A particle in a floor plan of ten rectangles

· · A · ·
B C D E F
G H I J ·

The columns are 1, 4, 1, 4 and 3 wide, and the rows, from the top, 1, 1 and 3 high. Bound the lowest eigenvalue λ of the continuum −∇² in the lettered region, with ψ = 0 on its walls. Is the five-point finite-difference eigenvalue a bound here?

Bounds are rounded outwards (lower ones down, upper ones up). Gaps and percentages come from the printed bounds.

Enlarging the region lowers λ, so the enclosing 13×5 box gives λ ≥ π²(1/169 + 1/25) ≥ 0.4531. Rounding it into a disc of the same area 44 also lowers it (Faber–Krahn), so λ ≥ 2.4048²π/44 ≥ 0.4129. Along a wall-to-wall chord of length ℓ, the kinetic energy is at least π²/ℓ² per unit probability. Summed over the axis-parallel chords through a point, 1/ℓ² is 1/169 + 1/25 = 194/4225 in D; 1/100 + 1/25 = 1/20 in I; 1/169 + 1/16 = 185/2704 in B, C and E; 1/100 + 1/16 = 29/400 in G, H and J; 1/169 + 1 = 170/169 in F; 1/25 + 1 = 26/25 in A. So λ ≥ 194π²/4225 ≥ 0.4531.

The inscribed 10×4 rectangle BCDEGHIJ gives λ ≤ 29π²/400 ≤ 0.7156. A better trial state mixes the normalized ground states of two rectangles, each extended by zero: u₁ on BCDEGHIJ (10×4, level 0.7156) and u₂ on ADI (1×5, level 10.27). Where they overlap, (∫uᵢuⱼ, ∫∇uᵢ·∇uⱼ) is (0.368, 0.183) for u₁u₂. These are rounded to the safe side, and ψ = 100u₁ + u₂ has ∫ψ² ≥ 10074.6 and ∫|∇ψ|² ≤ 7202.87, so λ ≤ 0.7150.

Hersch's method gives each shared edge its own number p, and adds p∫ψ² over that edge to the energy on one side and −p∫ψ² on the other, which changes nothing in total. Each rectangle then separates into intervals with these Robin coefficients at their ends (∞ at walls), and λ is at least the lowest rectangle's level. The table gives each interval's two coefficients and its ground state, with rounded constants and coordinates measured within the rectangle, and adds up the exact levels, each rounded down.

rectangle | x ends: ground state | y ends: ground state | level ≥
A | (∞, ∞): sin(πx) | (−3.042, ∞): sinh(3.03(1−y)) | 9.8696 − 9.1674 = 0.7022
B | (∞, −0.884): sin(0.583x) | (−0.877, ∞): sin(0.600(1−y)) | 0.3400 + 0.3600 = 0.7000
C | (0.884, −0.181): sin(0.0900x + 0.10) | (−0.758, ∞): sin(0.832(1−y)) | 0.0080 + 0.6918 = 0.6998
D | (0.181, 0.291): cos(0.672x − 0.26) | (−0.641, 3.042): sin(0.499(1−y) + 0.16) | 0.4514 + 0.2486 = 0.7000
E | (−0.291, 3.028): sinh(0.209(4−x) + 0.069) | (−0.739, ∞): sin(0.862(1−y)) | −0.0439 + 0.7433 = 0.6994
F | (−3.028, ∞): sinh(3.03(3−x)) | (∞, ∞): sin(πy) | −9.1688 + 9.8696 = 0.7008
G | (∞, −0.98): sin(0.244x) | (∞, 0.877): sin(0.801y) | 0.0597 + 0.6409 = 0.7006
H | (0.98, −0.022): sin(0.300x + 0.30) | (∞, 0.758): sin(0.781y) | 0.0900 + 0.6092 = 0.6992
I | (0.022, 0.107): cos(0.355x − 0.062) | (∞, 0.641): sin(0.758y) | 0.1258 + 0.5740 = 0.6998
J | (−0.107, ∞): sin(0.309(4−x)) | (∞, 0.739): sin(0.777y) | 0.0957 + 0.6037 = 0.6994

Hence λ ≥ 0.6992, set by H. Subdividing tightens this. Each row below uses the optimal p on its grid for the lower bound, and Rayleigh–Ritz with piecewise biquadratic functions for the upper one. Graded parts grow as 1:3:5:… from both ends.

parts per side | numbers p | functions | lower | upper | gap/upper | time
1 | 12 | 25 | 0.6995 | 0.7124 | 1.8% | 7 ms
2 equal | 64 | 129 | 0.7007 | 0.7070 | 0.89% | 10 ms
4 equal | 288 | 577 | 0.7029 | 0.7058 | 0.41% | 30 ms
8 equal | 1216 | 2433 | 0.7041 | 0.7055 | 0.20% | 0.1 s
8 graded | 1216 | 2433 | 0.70482 | 0.70535 | 0.075% | 0.1 s
16 graded | 4992 | 9985 | 0.70516 | 0.70532 | 0.023% | 0.6 s

The certificate's 0.6992 closes 98% of the gap between the chords' 0.4531 and the upper bound 0.70532.

On a box, the five-point Laplacian always underestimates λ. On this region it gives, in floating point:

spacing | inner points | eigenvalue | verdict
1/2 | 141 | 0.70285 | too low
1/3 | 343 | 0.70530 | inside the enclosure
1/4 | 633 | 0.70582 | too high
1/6 | 1477 | 0.70593 | too high
1/8 | 2673 | 0.70585 | too high
1/12 | 6121 | 0.70570 | too high
1/16 | 10977 | 0.70560 | too high

It errs on both sides, so it is no bound of either kind.